Grand potential of free fermions on a three-dimensional net with coordination 3, 5 and 6 at T = 1/2

The infinite net has sites A to E in each cell (r₁,r₂,r₃). The bonds are A–A(0,0,1), A–C, A–D, A–E(0,−1,0), B–B(0,0,1), B–C, C–C(0,0,1), C–D(−1,0,0), C–E, D–D(0,0,1), D–E, E–E(0,0,1) and their translates, where a bare letter means cell 0. Spinless fermions hop with the one-particle matrix h, whose elements are −1 on every bond, with site energies 1 on A, E and −1 on B, C, D measured from the chemical potential. With Boltzmann's constant 1, bound W = −1/10 − T ln 2 − Ω, where Ω is the grand potential per site.

Bounds are rounded outwards (lower ones down, upper ones up), and the gaps between them come from the printed numbers.

Over h's eigenvalues ε, Ω = ⟨ε⟩/2 − T⟨ln 2cosh(ε/2T)⟩. So W is the mean of g(x) = (1/2) ln cosh(√x) over the spectrum of x = h². As a sum of T ln(1 + x/ν²) over Matsubara frequencies ν, g has derivatives of alternating sign. The absolute entries of h map the site weights (2, 1, 2, 2, 2) to (12, 5, 13, 12, 12), at most 13/2 times as much, so x ≤ 169/4.

Summing the squares in a row of hᵏ gives the diagonal of h²ᵏ.
At A and E, h²: 6×1² = 6; h⁴: 6² + 10×2² + 7×1² = 83; h⁶: 2×15² + 2×14² + 13² + 12² + 4×6² + 18×3² + 3×2² + 15×1² = 1488.
At B, h²: 4×1² = 4; h⁴: 4² + 5×2² + 5×1² = 41; h⁶: 13² + 10² + 2×9² + 2×6² + 11×3² + 2² + 8×1² = 614.
At C, h²: 7×1² = 7; h⁴: 7² + 13×2² + 6×1² = 107; h⁶: 2×18² + 2×15² + 2×14² + 13² + 6×6² + 18×3² + 3×2² + 12×1² = 2061.
At D, h²: 6×1² = 6; h⁴: 6² + 10×2² + 7×1² = 83; h⁶: 3×15² + 2×13² + 12² + 4×6² + 19×3² + 4×2² + 12×1² = 1500.

For k = 0, 1, …, the moments mₖ = ⟨xᵏ⟩ begin 1, 29/5, 397/5, 7151/5, 145429/5, 3161109/5, 71677003/5, 1674151977/5. The means of (169/4 − x)xᵏ begin 729/20, 3313/20, 38489/20, 626803/20, 2386613/4, 247519409/20.

A Gauss, Radau or Lobatto rule replaces the spectrum by a few weighted nodes with the same moments up to order K, fixing none, one or both ends of x's range as nodes. The others are the roots of a polynomial that is orthogonal under the weight which vanishes at those ends. The rule integrates a Hermite interpolant of g, whose remainder has one sign, so rules with a node at 0 give lower bounds and the others upper bounds.
K = 1: Lobatto gives (729/845) g(0) + (116/845) g(169/4), so W ≥ 0.398.
   Gauss gives g(29/5), so W ≤ 0.862.
K = 2: Radau gives 0.5763 g(0) + (841/1985) g(397/29), so W ≥ 0.637.
   Radau gives 0.9667 g(3313/729) + 0.03330 g(169/4) ≈ 0.702 + 0.097, so W ≤ 0.799.
K = 3: Lobatto gives 0.5252 g(0) + 0.4655 g(11.62) + 0.009286 g(169/4) ≈ 0 + 0.632 + 0.027, so W ≥ 0.659.
   Gauss, from the roots of 572x² − 12121x + 24885, gives 0.7892 g(2.303) + 0.2108 g(18.89) ≈ 0.344 + 0.385, so W ≤ 0.729.
K = 4: Radau, from the roots of 2765x² − 76583x + 366584, gives 0.3872 g(0) + 0.4810 g(6.154) + 0.13183 g(21.543) ≈ 0 + 0.4316 + 0.2603, so W ≥ 0.691.
   Radau, from the roots of x² − 19.284x + 34.842, gives 0.7559 g(2.018) + 0.24175 g(17.266) + 0.002381 g(169/4) ≈ 0.296 + 0.419 + 0.007, so W ≤ 0.722.
K = 5: Lobatto, from the roots of x² − 25.8894x + 111.576, gives 0.3612 g(0) + 0.48529 g(5.462) + 0.15284 g(20.43) + 0.00064058 g(169/4) ≈ 0 + 0.401 + 0.292 + 0.002, so W ≥ 0.695.
   Gauss, from the roots of 3193731x³ − 111681037x² + 915541007x − 1010337579, gives 0.63269 g(1.303) + 0.27845 g(10.47) + 0.088856 g(23.20) ≈ 0.173 + 0.354 + 0.183, so W ≤ 0.710.

Gaps are relative to the last row's midpoint, W ≈ 0.704, and some odd K are skipped.
K | W ≥ | W ≤ | gap/W
6 | 0.7015 | 0.7084 | 0.98%
7 | 0.7023 | 0.7058 | 0.50%
8 | 0.7036 | 0.7055 | 0.27%
10 | 0.70418 | 0.70464 | 0.065%
12 | 0.70432 | 0.70445 | 0.018%
14 | 0.704362 | 0.704397 | 0.0050%
These rules and 14 exact moments took 0.7 s. The high-temperature series begins 29/20 − 397/120 + 7151/450 − 2472293/25200 ≈ −84.07, with growing terms. At K = 8, knowing only x ≤ 169/2 gives W ≤ 0.7057, and having no ceiling W ≤ 0.7058, which multiply the gap by 1.1 and 1.2.

Now reverse the hopping's sign on the C–E bonds.
At A and E, h²: 6×1² = 6; h⁴: 6² + 9×2² + 7×1² = 79; h⁶: 2×15² + 14² + 2×12² + 11² + 2×6² + 18×3² + 15×1² = 1304.
At B, h²: 4×1² = 4; h⁴: 4² + 5×2² + 5×1² = 41; h⁶: 13² + 10² + 2×9² + 2×6² + 11×3² + 8×1² = 610.
At C, h²: 7×1² = 7; h⁴: 7² + 12×2² + 6×1² = 103; h⁶: 2×18² + 2×15² + 13² + 2×12² + 4×6² + 18×3² + 12×1² = 1873.
At D, h²: 6×1² = 6; h⁴: 6² + 9×2² + 7×1² = 79; h⁶: 3×15² + 12² + 2×11² + 2×6² + 19×3² + 12×1² = 1316.
The moments become 1, 29/5, 381/5, 6407/5, 24081, 2401549/5, …, first differing at m₂. With the same K for both models, it takes K = 8 to prove that this lowers Ω, by W ≥ 0.7067 against the old bound, W ≤ 0.7055.